Casimir bounds for a Heisenberg magnet on a graph of nine sites and ten bonds

Site i has spin sᵢ and spin vector Sᵢ (ħ = 1). Enclose the lowest eigenvalue E₀ of
  (a) H = S₁·S₂ + 5S₂·S₃ + S₂·S₄ + S₃·S₄ + S₃·S₅ + 3S₄·S₆ + 3S₄·S₇ + 3S₆·S₇ + S₆·S₈ + S₇·S₉, with all spins 3/2
  (b) H = S₁·S₂ + S₂·S₃ + S₂·S₄ + S₃·S₄ + S₃·S₅ + S₄·S₆ + S₄·S₇ + S₆·S₇ + S₆·S₈ + S₇·S₉, with all spins 1/2

Bounds are rounded outwards (lower ones down, upper ones up). Percentages come from the rounded numbers as printed.

(a) Giving each term its own lowest eigenvalue, E₀ ≥ −75. Larger blocks can do better, and the addition of angular momenta solves some of them.

If the spins of two groups of sites add up to p ≥ q, the scalar product of their spin vectors is at least −q(p + 1). Allowing stars (a site with some of its neighbours), write H as the sum of the left sides in
  3S₂·S₃ ≥ −3·(3/2)·(5/2) = −45/4
  S₂·(S₁ + S₃) ≥ −(3/2)·4 = −6
  S₃·(S₂ + S₅) ≥ −6
  (1/2)S₄·(S₆ + S₇) ≥ −(1/2)·(3/2)·4 = −3
  S₄·(S₂ + S₃ + S₆ + S₇) ≥ −(3/2)·7 = −21/2
  (1/2)S₆·(S₄ + S₇) ≥ −3
  S₆·(S₄ + S₇ + S₈) ≥ −(3/2)·(11/2) = −33/4
  (1/2)S₇·(S₄ + S₆) ≥ −3
  S₇·(S₄ + S₆ + S₉) ≥ −33/4
The shared terms add up: 3 + 1 + 1 = 5 for S₂·S₃; 1/2 + 1 + 1/2 + 1 = 3 for S₄·S₆, S₄·S₇, S₆·S₇. So E₀ ≥ −237/4 = −59.25.

Over all pairs of a group with total spin S, Σ Sᵢ·Sⱼ = [S(S+1) − Σ sᵢ(sᵢ+1)]/2. Allowing fully connected groups, write H as the sum of the left sides in
  2S₂·S₃ ≥ −2·(3/2)·(5/2) = −15/2
  S₆·S₈ ≥ −(3/2)·(5/2) = −15/4
  S₇·S₉ ≥ −15/4
  S₂·(S₁ + S₃) ≥ −6
  S₃·(S₂ + S₅) ≥ −6
  S₂·S₃ + S₂·S₄ + S₃·S₄ ≥ (3/4 − 3·(15/4))/2 = −21/4
  3[S₄·S₆ + S₄·S₇ + S₆·S₇] ≥ 3(3/4 − 3·(15/4))/2 = −63/4
Here 2 + 1 + 1 + 1 = 5 for S₂·S₃. So E₀ ≥ −48.

For an upper bound, take the state with
  S₁ + S₃ (spin 3) and S₂ + S₅ (spin 3) coupled to spin 0, with scalar product −12
  S₇ and S₄ + S₉ (spin 3) coupled to spin 3/2 up, with scalar product −6 and ⟨S₄ᶻ⟩ = ⟨S₉ᶻ⟩ = 6/5, ⟨S₇ᶻ⟩ = −9/10
  the singlet S₆·S₈ = −15/4
In a group of sites at its largest spin p, Sᵢ acts as sᵢ/p times the group's spin, and an inner bond gives sᵢsⱼ. The moments follow from a rule: if spins p and q are coupled to total spin S with Sᶻ = S, the first has the mean z component [S(S+1) + p(p+1) − q(q+1)]/(2S + 2). A bond between separate factors of the state gives ⟨Sᵢᶻ⟩⟨Sⱼᶻ⟩. This gives ⟨H⟩ = −3 + 5·(−3) − 3 + 3·(−3) − 15/4 − 3 = −147/4 = −36.75.

Hence −48 ≤ E₀ ≤ −36.75, a gap of 31% of the trial energy's depth below the spectrum's mean (at 0).

(b) Term by term, E₀ ≥ −15/2.

Allowing stars, write H as the sum of the left sides in
  S₂·(S₁ + S₃ + S₄) ≥ −(1/2)·(5/2) = −5/4
  S₃·(S₄ + S₅) ≥ −(1/2)·2 = −1
  S₆·(S₄ + S₇ + S₈) ≥ −5/4
  S₇·(S₄ + S₉) ≥ −1
So E₀ ≥ −9/2 = −4.5. Allowing fully connected groups gains nothing.

For an upper bound, take a − b − c − d, where a = (1,2)(3,4)(6,8)(7,9), b = (1,2)(3,5)(4,6)(7,9), c = (1,2)(3,5)(4,7)(6,8), d = (2,4)(3,5)(6,8)(7,9) are products of singlets (↑↓ − ↓↑)/√2, with the free spin up. Between two of them, Sᵢ·Sⱼ is −3/4 or 3/4 times the overlap if their bonds link i to j in an odd or even number of steps, and otherwise 0. So
  ⟨a|H|a⟩ = (3/4)(−1 − 1 − 1 − 1) = −3
  ⟨a|b⟩ = −1/4, ⟨a|H|b⟩ = (−3/16)(−1 − 1 − 1 − 1 − 1 − 1) = 9/8
  ⟨a|c⟩ = −1/4, ⟨a|H|c⟩ = (−3/16)(−1 − 1 − 1 − 1 − 1 − 1) = 9/8
  ⟨a|d⟩ = −1/4, ⟨a|H|d⟩ = (−3/16)(−1 + 1 − 1 − 1 − 1 − 1 − 1) = 15/16
  ⟨b|H|b⟩ = (3/4)(−1 − 1 − 1 − 1) = −3
  ⟨b|c⟩ = 1/4, ⟨b|H|c⟩ = (3/16)(−1 − 1 − 1 − 1 + 1 − 1 − 1) = −15/16
  ⟨b|d⟩ = 1/4, ⟨b|H|d⟩ = (3/16)(−1 − 1 − 1 − 1 − 1 − 1) = −9/8
  ⟨c|H|c⟩ = (3/4)(−1 − 1 − 1 − 1) = −3
  ⟨c|d⟩ = 1/4, ⟨c|H|d⟩ = (3/16)(−1 − 1 − 1 − 1 − 1 − 1) = −9/8
  ⟨d|H|d⟩ = (3/4)(−1 − 1 − 1 − 1) = −3
and ⟨H⟩ = [−3 − 2·(9/8) − 2·(9/8) − 2·(15/16) − 3 + 2·(−15/16) + 2·(−9/8) − 3 + 2·(−9/8) − 3]/[1 − 2·(−1/4) − 2·(−1/4) − 2·(−1/4) + 1 + 2·(1/4) + 2·(1/4) + 1 + 2·(1/4) + 1] = −99/28 ≤ −3.5357.

Hence −4.5 ≤ E₀ ≤ −3.5357, a gap of 27% of the trial energy's depth below the spectrum's mean (at 0). Numerically (uncertified) E₀ ≈ −3.6749, so the lower bound has 86% of the slack.